A contact force in a linear-plus-quartic potential

(a) A particle on the line has H = −d²/dx² − δ(x) + V with V = x⁴/4 + |x| (ħ²/2m = 1). Enclose its lowest energy E₀.
(b) As in (a), with V = x⁴/2 + |x|.
(c) As in (a), with V = x⁴ + |x|.

Bounds are rounded outwards (lower ones down, upper ones up). Gaps and percentages come from the rounded numbers as printed.

(a) The ground state is even, so work on x > 0. The energy is ∫(ψ′² + Vψ²) − (1/2)ψ(0)². Completing the square with any W gives ∫((ψ′ + Wψ)² + Uψ²), with U = V + W′ − W², plus a boundary term. The boundary term is (W(0) − 1/2)ψ(0)², so W(0) = 1/2 gives E₀ ≥ inf U.

For W = 1/2, U = x⁴/4 + x − 1/4, and
  U + 1/4 = x⁴/4 + x ≥ 0
so E₀ ≥ −1/4 = −0.25.

With W = 1/2 + ax, inf U is largest near a = 0.717. For W = 1/2 + 29x/40, U = x⁴/4 + x + 29/40 − (841x²/1600 + 29x/40 + 1/4), and
  U − 229/500 = x⁴/4 − 841x²/1600 + 11x/40 + 17/1000 = x(x − 17/20)²(x/4 + 17/40) + (13/800)(x − 1)² + 7x/16000 + 3/4000 ≥ 0
so E₀ ≥ 229/500 = 0.458.

Upper bound. In this form of the energy a trial state needs no condition at 0. Take ψ = (1 + 2x)φ with φ = e^(−2x), so that ψ′/φ = −4x. Averaging over the normalized φ², ⟨xⁿ⁺¹⟩/⟨xⁿ⟩ = (n + 1)/4, so ⟨x⟩ = 1/4, ⟨x²⟩ = 1/8, ⟨x³⟩ = 3/32, ⟨x⁴⟩ = 3/32, ⟨x⁵⟩ = 15/128 and ⟨x⁶⟩ = 45/256. Then
  norm = ⟨4x² + 4x + 1⟩ = 1/2 + 1 + 1 = 5/2
  kinetic = ⟨16x²⟩ = 2
  potential = ⟨x⁶ + x⁵ + x⁴/4 + 4x³ + 4x² + x⟩ = 45/256 + 15/128 + 3/128 + 3/8 + 1/2 + 1/4 = 369/256
Also ψ(0)²/∫φ² = 4, so E₀ ≤ (2 + 369/256 − 2)/(5/2) = 369/640 < 0.577.

So 0.458 ≤ E₀ ≤ 0.577, a gap of 15% of the height above the sum of min V and the bare contact level (0.773). Numerically (uncertified) E₀ ≈ 0.5226. On the same scale the lower bounds −0.250 and 0.458 miss it by 100% and 8.4%, and the upper by 7.0%.

(b) The boundary term is (W(0) − 1/2)ψ(0)², so W(0) = 1/2 gives E₀ ≥ inf U.

For W = 1/2, U = x⁴/2 + x − 1/4, and
  U + 1/4 = x⁴/2 + x ≥ 0
so E₀ ≥ −1/4 = −0.25.

With W = 1/2 + ax, inf U is largest near a = 0.761. For W = 1/2 + 3x/4, U = x⁴/2 + x + 3/4 − (9x²/16 + 3x/4 + 1/4), and
  U − 1/2 = x⁴/2 − 9x²/16 + x/4 = x(x − 1/2)²(x/2 + 7/32) + (9/32)x(x − 5/6)² ≥ 0
so E₀ ≥ 1/2 = 0.5.

With W = 1/2 + ax + bx², inf U is largest near a = 0.782 and b = 0.107. For W = 1/2 + 31x/40 + 9x²/80, U = x⁴/2 + x + 9x/40 + 31/40 − (81x⁴/6400 + 279x³/1600 + 1141x²/1600 + 31x/40 + 1/4), and
  U − 13/25 = x(x − 5/6)²(3119x/6400 + 12247/19200) + 887x²/76800 + 973x/138240 + 1/200 ≥ 0
so E₀ ≥ 13/25 = 0.52.

Upper bound. Take ψ = (1 + 3x/2)φ with φ = e^(−2x), so that ψ′/φ = −3x − 1/2. Averaging over the normalized φ², ⟨xⁿ⁺¹⟩/⟨xⁿ⟩ = (n + 1)/4, so ⟨x⟩ = 1/4, ⟨x²⟩ = 1/8, ⟨x³⟩ = 3/32, ⟨x⁴⟩ = 3/32, ⟨x⁵⟩ = 15/128 and ⟨x⁶⟩ = 45/256. Then
  norm = ⟨9x²/4 + 3x + 1⟩ = 9/32 + 3/4 + 1 = 65/32
  kinetic = ⟨9x² + 3x + 1/4⟩ = 9/8 + 3/4 + 1/4 = 17/8
  potential = ⟨9x⁶/8 + 3x⁵/2 + x⁴/2 + 9x³/4 + 3x² + x⟩ = 405/2048 + 45/256 + 3/64 + 27/128 + 3/8 + 1/4 = 2573/2048
Also ψ(0)²/∫φ² = 4, so E₀ ≤ (17/8 + 2573/2048 − 2)/(65/32) = 2829/4160 < 0.681.

Take ψ = (1 + 7x/3 + 4x²)φ with φ = e^(−3x), so that ψ′/φ = −12x² + x − 2/3. Averaging over the normalized φ², ⟨xⁿ⁺¹⟩/⟨xⁿ⟩ = (n + 1)/6, so ⟨x⟩ = 1/6, ⟨x²⟩ = 1/18, ⟨x³⟩ = 1/36, ⟨x⁴⟩ = 1/54, ⟨x⁵⟩ = 5/324, ⟨x⁶⟩ = 5/324, ⟨x⁷⟩ = 35/1944 and ⟨x⁸⟩ = 35/1458. Then
  norm = ⟨16x⁴ + 56x³/3 + 121x²/9 + 14x/3 + 1⟩ = 8/27 + 14/27 + 121/162 + 7/9 + 1 = 541/162
  kinetic = ⟨144x⁴ − 24x³ + 17x² − 4x/3 + 4/9⟩ = 8/3 − 2/3 + 17/18 − 2/9 + 4/9 = 19/6
  potential = ⟨8x⁸ + 28x⁷/3 + 121x⁶/18 + 55x⁵/3 + 115x⁴/6 + 121x³/9 + 14x²/3 + x⟩ = 140/729 + 245/1458 + 605/5832 + 275/972 + 115/324 + 121/324 + 7/27 + 1/6 = 11087/5832
Also ψ(0)²/∫φ² = 6, so E₀ ≤ (19/6 + 11087/5832 − 3)/(541/162) = 12059/19476 < 0.620.

So 0.520 ≤ E₀ ≤ 0.620, a gap of 12% of the height above the sum of min V and the bare contact level (0.853). Numerically (uncertified) E₀ ≈ 0.6027. On the same scale the lower bounds −0.250, 0.500 and 0.520 miss it by 100%, 12% and 9.7%, and the upper bounds 0.681 and 0.620 by 9.2% and 2.0%.

(c) The boundary term is (W(0) − 1/2)ψ(0)², so W(0) = 1/2 gives E₀ ≥ inf U.

For W = 1/2, U = x⁴ + x − 1/4, and
  U + 1/4 = x⁴ + x ≥ 0
so E₀ ≥ −1/4 = −0.25.

With W = 1/2 + ax, inf U is largest near a = 0.842. For W = 1/2 + 4x/5, U = x⁴ + x + 4/5 − (16x²/25 + 4x/5 + 1/4), and
  U − 11/20 = x⁴ − 16x²/25 + x/5 = x²(x − 1/2)² + x(x − 89/200)² + 79x/40000 ≥ 0
so E₀ ≥ 11/20 = 0.55.

With W = 1/2 + ax + bx², inf U is largest near a = 0.880 and b = 0.238. For W = 1/2 + 7x/8 + x²/4, U = x⁴ + x + x/2 + 7/8 − (x⁴/16 + 7x³/16 + 65x²/64 + 7x/8 + 1/4), and
  U − 5/8 = 15x⁴/16 − 7x³/16 − 65x²/64 + 5x/8 = x(x − 3/4)²(15x/16 + 2695/3328) + (529/3328)x(x − 95/92)² ≥ 0
so E₀ ≥ 5/8 = 0.625.

Upper bound. Take ψ = (1 + 5x/2)φ with φ = e^(−5x/2), so that ψ′/φ = −25x/4. Averaging over the normalized φ², ⟨xⁿ⁺¹⟩/⟨xⁿ⟩ = (n + 1)/5, so ⟨x⟩ = 1/5, ⟨x²⟩ = 2/25, ⟨x³⟩ = 6/125, ⟨x⁴⟩ = 24/625, ⟨x⁵⟩ = 24/625 and ⟨x⁶⟩ = 144/3125. Then
  norm = ⟨25x²/4 + 5x + 1⟩ = 1/2 + 1 + 1 = 5/2
  kinetic = ⟨625x²/16⟩ = 25/8
  potential = ⟨25x⁶/4 + 5x⁵ + x⁴ + 25x³/4 + 5x² + x⟩ = 36/125 + 24/125 + 24/625 + 3/10 + 2/5 + 1/5 = 1773/1250
Also ψ(0)²/∫φ² = 5, so E₀ ≤ (25/8 + 1773/1250 − 5/2)/(5/2) = 10217/12500 < 0.818.

So 0.625 ≤ E₀ ≤ 0.818, a gap of 20% of the height above the sum of min V and the bare contact level (0.970). Numerically (uncertified) E₀ ≈ 0.7197. On the same scale the lower bounds −0.250, 0.550 and 0.625 miss it by 100%, 17% and 9.8%, and the upper by 10%.